A ground-state mean from energy bounds: the transverse-field Ising model on an infinite diamond chain

Each site has a spin ½ with Pauli matrices X, Y, Z, and a string is a product of these. H is the sum of h over all shifts of the site numbers by multiples of 3. Its ground-state energy is e₀ for each copy of h. Enclose ⟨O⟩ in any ground state that those shifts leave unchanged, for
  (a) h = −Z₁Z₂ − Z₁Z₃ − Z₂Z₃ − Z₂Z₄ − Z₃Z₄ − 4X₁ − 4X₂ − 4X₃
    O = Z₁Z₂ + Z₁Z₃ + Z₂Z₃ + Z₂Z₄ + Z₃Z₄
  (b) h = −3Z₁Z₂ − 3Z₁Z₃ − 3Z₂Z₃ − 3Z₂Z₄ − 3Z₃Z₄ − X₁ − X₂ − X₃
    O = X₁ + X₂ + X₃

Bounds are rounded outwards (lower ones down, upper ones up). Percentages come from the rounded numbers as printed.

(a) For an upper bound, take the state (unnormalized, with Z = 1 on ↑), repeated every three sites:
  4|↑↑↑⟩ + 3|↑↑↓⟩ + 3|↑↓↑⟩ + 3|↑↓↓⟩ + 3|↓↑↑⟩ + 3|↓↑↓⟩ + 3|↓↓↑⟩ + 4|↓↓↓⟩ on sites 1, 2 and 3, with ⟨X₁⟩ = ⟨X₂⟩ = ⟨X₃⟩ = 42/43, ⟨Z₁⟩ = ⟨Z₂⟩ = ⟨Z₃⟩ = 0, ⟨Z₁Z₂⟩ = ⟨Z₁Z₃⟩ = ⟨Z₂Z₃⟩ = 7/43
A term's mean is the product of its parts' means in the blocks. This gives ⟨h⟩ = −7/43 − 7/43 − 7/43 − 4·(42/43) − 4·(42/43) − 4·(42/43) = −525/43 ≤ −12.2093.

From here on, consider only states that H's shifts leave unchanged, so that a string and its shifts have the same mean. If K = h + λO has ⟨K⟩ ≥ L in every such state, then in a ground state λ⟨O⟩ is at least L minus the trial energy.

For λ = 1, K = −4X₁ − 4X₂ − 4X₃. On any set of mutually anticommuting strings P, Σ⟨P⟩² ≤ 1, because the operator Σ⟨P⟩P has the mean Σ⟨P⟩² and squares to that same number. These inequalities can be added with weights. The weighted sets
  1 × {X₁}
  1 × {X₂}
  1 × {X₃}
add up to ⟨X₁⟩² + ⟨X₂⟩² + ⟨X₃⟩² ≤ 3. By Cauchy–Schwarz, with each squared coupling divided by its coefficient in that sum,
  ⟨K⟩² ≤ 3·(16 + 16 + 16) = 144,
so ⟨O⟩ ≥ (−√144 + 12.2093) ≥ 0.209.

For λ = −1, K = −2Z₁Z₂ − 2Z₁Z₃ − 2Z₂Z₃ − 2Z₂Z₄ − 2Z₃Z₄ − 4X₁ − 4X₂ − 4X₃. The weighted sets
  3 × {Z₁Z₂, X₁}
  2 × {Z₁Z₃, X₁}
  1 × {Z₁Z₃, X₃}
  2 × {Z₂Z₃, X₂}
  1 × {Z₂Z₃, X₃}
  3 × {Z₂Z₄, X₂}
  3 × {Z₃Z₄, X₃}
add up to 3⟨Z₁Z₂⟩² + 3⟨Z₁Z₃⟩² + 3⟨Z₂Z₃⟩² + 3⟨Z₂Z₄⟩² + 3⟨Z₃Z₄⟩² + 5⟨X₁⟩² + 5⟨X₂⟩² + 5⟨X₃⟩² ≤ 15. By Cauchy–Schwarz,
  ⟨K⟩² ≤ 15·(4/3 + 4/3 + 4/3 + 4/3 + 4/3 + 16/5 + 16/5 + 16/5) = 244,
so ⟨O⟩ ≤ (√244 − 12.2093) ≤ 3.412.

Hence 0.209 ≤ ⟨O⟩ ≤ 3.412, which is 32% of [−5, 5]. Numerically (uncertified, on a ring of 12 sites) ⟨O⟩ ≈ 0.814.

(b) For an upper bound, take the uniform mixture with Z₁Z₂ = Z₁Z₃ = Z₃Z₄ = 1, repeated every three sites. Only products of the fixed strings have nonzero means, so ⟨Z₂Z₃⟩ = ⟨Z₂Z₄⟩ = 1, ⟨X₁⟩ = ⟨X₂⟩ = ⟨X₃⟩ = 0. This gives ⟨h⟩ = −3 − 3 − 3 − 3 − 3 = −15.

For λ = 1, K = −3Z₁Z₂ − 3Z₁Z₃ − 3Z₂Z₃ − 3Z₂Z₄ − 3Z₃Z₄. The weighted sets
  1 × {Z₁Z₂}
  1 × {Z₁Z₃}
  1 × {Z₂Z₃}
  1 × {Z₂Z₄}
  1 × {Z₃Z₄}
add up to ⟨Z₁Z₂⟩² + ⟨Z₁Z₃⟩² + ⟨Z₂Z₃⟩² + ⟨Z₂Z₄⟩² + ⟨Z₃Z₄⟩² ≤ 5. By Cauchy–Schwarz,
  ⟨K⟩² ≤ 5·(9 + 9 + 9 + 9 + 9) = 225,
so ⟨O⟩ ≥ (−√225 + 15) ≥ 0.000.

For λ = −1, K = −3Z₁Z₂ − 3Z₁Z₃ − 3Z₂Z₃ − 3Z₂Z₄ − 3Z₃Z₄ − 2X₁ − 2X₂ − 2X₃. The weighted sets
  3 × {Z₁Z₂, X₁}
  2 × {Z₁Z₃, X₁}
  1 × {Z₁Z₃, X₃}
  2 × {Z₂Z₃, X₂}
  1 × {Z₂Z₃, X₃}
  3 × {Z₂Z₄, X₂}
  3 × {Z₃Z₄, X₃}
add up to 3⟨Z₁Z₂⟩² + 3⟨Z₁Z₃⟩² + 3⟨Z₂Z₃⟩² + 3⟨Z₂Z₄⟩² + 3⟨Z₃Z₄⟩² + 5⟨X₁⟩² + 5⟨X₂⟩² + 5⟨X₃⟩² ≤ 15. By Cauchy–Schwarz,
  ⟨K⟩² ≤ 15·(9/3 + 9/3 + 9/3 + 9/3 + 9/3 + 4/5 + 4/5 + 4/5) = 261,
so ⟨O⟩ ≤ (√261 − 15) ≤ 1.156.

Hence 0.000 ≤ ⟨O⟩ ≤ 1.156, which is 19% of [−3, 3]. Numerically ⟨O⟩ ≈ 0.306.